Moment hierarchy for the spin-1/2 XYZ model in a field on a six-coordinated tetragonal net, J = (1, 1, 1), η = 0.5, Δ = −0.3, h = 2

Spins 1/2 with Pauli matrices X, Y, Z sit on an infinite six-coordinated tetragonal net. Its 3D cell has four sites (A1 to A4), and A4(0,0,−1) is A4 shifted by (0,0,−1) cells. Each cell's twelve bonds form three symmetry classes:
class 1, J₁ = 1: A1–A4, A1–A4(0,0,−1), A2–A3, A2–A3(0,0,−1) (making chains)
class 2, J₂ = 1: A1–A2, A1–A3(0,−1,0), A2–A4(−1,0,−1), A3–A4(−1,1,0) (making chains)
class 3, J₃ = 1: A1–A2(0,−1,1), A1–A3(1,−1,−1), A2–A4, A3–A4(−1,0,−1) (making chains)
H = Σ J (XᵢXⱼ + η YᵢYⱼ + Δ ZᵢZⱼ) − h Σ Zᵢ counts each bond once, with η = 0.5, Δ = −0.3 and h = 2. Bound the ground-state energy per site, e.

Bounds and proved ranges are rounded outwards (lower ends down, upper ends up), and a tiny safety margin can shift even round values. Gaps and percentages come from the printed numbers.

Let x₁, x₂, x₃ be the means of ⟨XX⟩ over each class, y₁, y₂, y₃ those of ⟨YY⟩ over each class, z₁, z₂, z₃ those of ⟨ZZ⟩ over each class and m that of ⟨Z⟩ over the sites. Then e = x₁ + x₂ + x₃ + 0.5 y₁ + 0.5 y₂ + 0.5 y₃ − 0.3 z₁ − 0.3 z₂ − 0.3 z₃ − 2m. Let each bond take the field (1/3)|J| from each end. One bond splits into blocks with ZZ = −1 and 1, with levels −1.2, 1.8, −17/15, 8/15. Term by term, e ≥ −3 × 1.2 = −3.6000.

Any state bounds e from above. These repeat a unit along the given cell vectors, perhaps with commuting or disjoint gates on top, so that interval arithmetic can evaluate them on the infinite lattice.
optimized unit | repeated by | e ≤
four unentangled spins | (1,0,0) (0,1,0) (0,0,1) | −2.9 + 10⁻⁶
four spins with 12 commuting gates exp(−iθSᶻSᶻ), one a bond, in local axes | (1,0,0) (0,1,0) (0,0,1) | −2.9436
one 16-site cluster | (1,1,1) (1,−1,1) (0,0,2) | −2.9262
one 16-site cluster joined by four 4-site gates | (1,1,1) (1,−1,1) (0,0,2) | −2.9399

The matrix ⟨P†Q⟩ over any list of operators is positive semidefinite in every state. A ground state averaged over symmetries keeps its energy, so entries can be equated under translations and 4 point operations, and many vanish or coincide by spin symmetries and time reversal. Optimizing over the remaining entries, or moments, is a semidefinite program, whose dual certificate is verified in interval arithmetic. The list is centred on A1, with 1 included, and reach is the sum of an operator's sites' distances from the centre, in bonds. For example, with A1, A4, A2, A2(0,−1,1) as sites 0 to 3, the matrix's real part includes
P \ Q | X₀ | X₁ | X₂ | iZ₀Y₂ | iZ₀Y₃
X₀ | 1 | x₁ | x₂ | y₂ | y₃
X₁ | x₁ | 1 | x₃ | 0 | 0
X₂ | x₂ | x₃ | 1 | −z₂ | 0
iZ₀Y₂ | y₂ | 0 | −z₂ | 1 | ⟨Y₂Y₃⟩
iZ₀Y₃ | y₃ | 0 | 0 | ⟨Y₂Y₃⟩ | 1

rung | operators added (how many) | moments | e ≥ | relative gap to −2.9436 | seconds
1 | X, Y, Z to reach 1 (21); H's own bond strings to reach 1 (18) | 113 | −2.9741 | 1.0% | <0.1
2 | H's own bond strings to reach 2 (27) | 284 | −2.9663 | 0.77% | <0.1
3 | other Pauli strings on bonds to reach 2 (54) | 536 | −2.9662 | 0.77% | 0.1
4 | X, Y, Z to reach 2 (93) | 1760 | −2.9528 | 0.31% | 2
Three-spin products live on connected triples.

Starting from rung 3's −2.9662, each group of operators is either dropped or extended by one shell, and the extensions' gains were used to choose rung 4:
operators | e ≥ if dropped | next reach (how many) | moments | e ≥ if extended
X, Y, Z | −2.9672 | 2 (93) | 1760 | −2.9528
H's own bond strings | −2.9667 | 3 (99) | 3149 | −2.9638
other Pauli strings on bonds | −2.9663 | not run | – | –
three-spin products | absent | 2 (405) | 1927 | −2.9662
Dropping X, Y, Z costs most, 0.001 or 4.4% of that rung's gap. Of the extensions that were run, that of X, Y, Z gains most, 0.0134 or 59% of that rung's gap.

Rung 4 raises the −3.6000 found by hand to −2.9528, with a separate certificate that isn't printed. So −2.9528 ≤ e ≤ −2.9436, which is 0.0436 to 0.0528 below the unentangled state's −2.9. Diagonalizing 16 sites with periods (1,1,0) (1,−1,0) (0,0,2) gives an uncertified −2.9445. Minimizing and maximizing a mean under rung 3 and e ≤ −2.9436 bounds it too.
symmetry-averaged mean | rung 4, uncertified | best trial state | proved range
x₁ | −0.071 | −0.056 | −0.196 to 0.018
x₂ | −0.073 | −0.056 | −0.196 to 0.018
x₃ | −0.074 | −0.056 | not run
y₁ | 0.066 | 0.059 | not run
y₂ | 0.067 | 0.059 | not run
y₃ | 0.068 | 0.059 | not run
z₁ | 0.969 | 0.983 | not run
z₂ | 0.969 | 0.983 | not run
z₃ | 0.969 | 0.983 | not run
m | 0.982 | 0.990 | 0.943 to 0.997
XX on A1–A2(0,−1,0) (2 steps) | 0.016 | not run | −0.191 to 0.266
XX on A1–A1(0,0,1) (2 steps) | 0.018 | not run | −0.232 to 0.264
XX on A1–A2(0,0,1) (3 steps) | −0.021 | not run | not run
XX on A1–A4(0,−1,0) (3 steps) | −0.021 | not run | not run
XX on A1–A2(0,−1,−1) (4 steps) | 0.039 | not run | not run

At other values of h, rung 3 and a state with commuting gates, its repeating unit and angles chosen afresh for each row, give these bounds, beside some of the rung's uncertified means:
h | e ≥ | e ≤ | relative gap | m | XX on A1–A2(0,−1,0)
0.5 | −1.5324 | −1.4876 | 3.0% | 0.92 | 0.09
1 | −2.0000 | −1.9568 | 2.2% | 0.95 | 0.07
1.5 | −2.4798 | −2.4493 | 1.2% | 0.97 | 0.05
2.5 | −3.4565 | −3.4391 | 0.51% | 0.98 | 0.04
3 | −3.9493 | −3.9354 | 0.35% | 0.99 | 0.03
4 | −4.9391 | −4.9298 | 0.19% | 0.99 | 0.03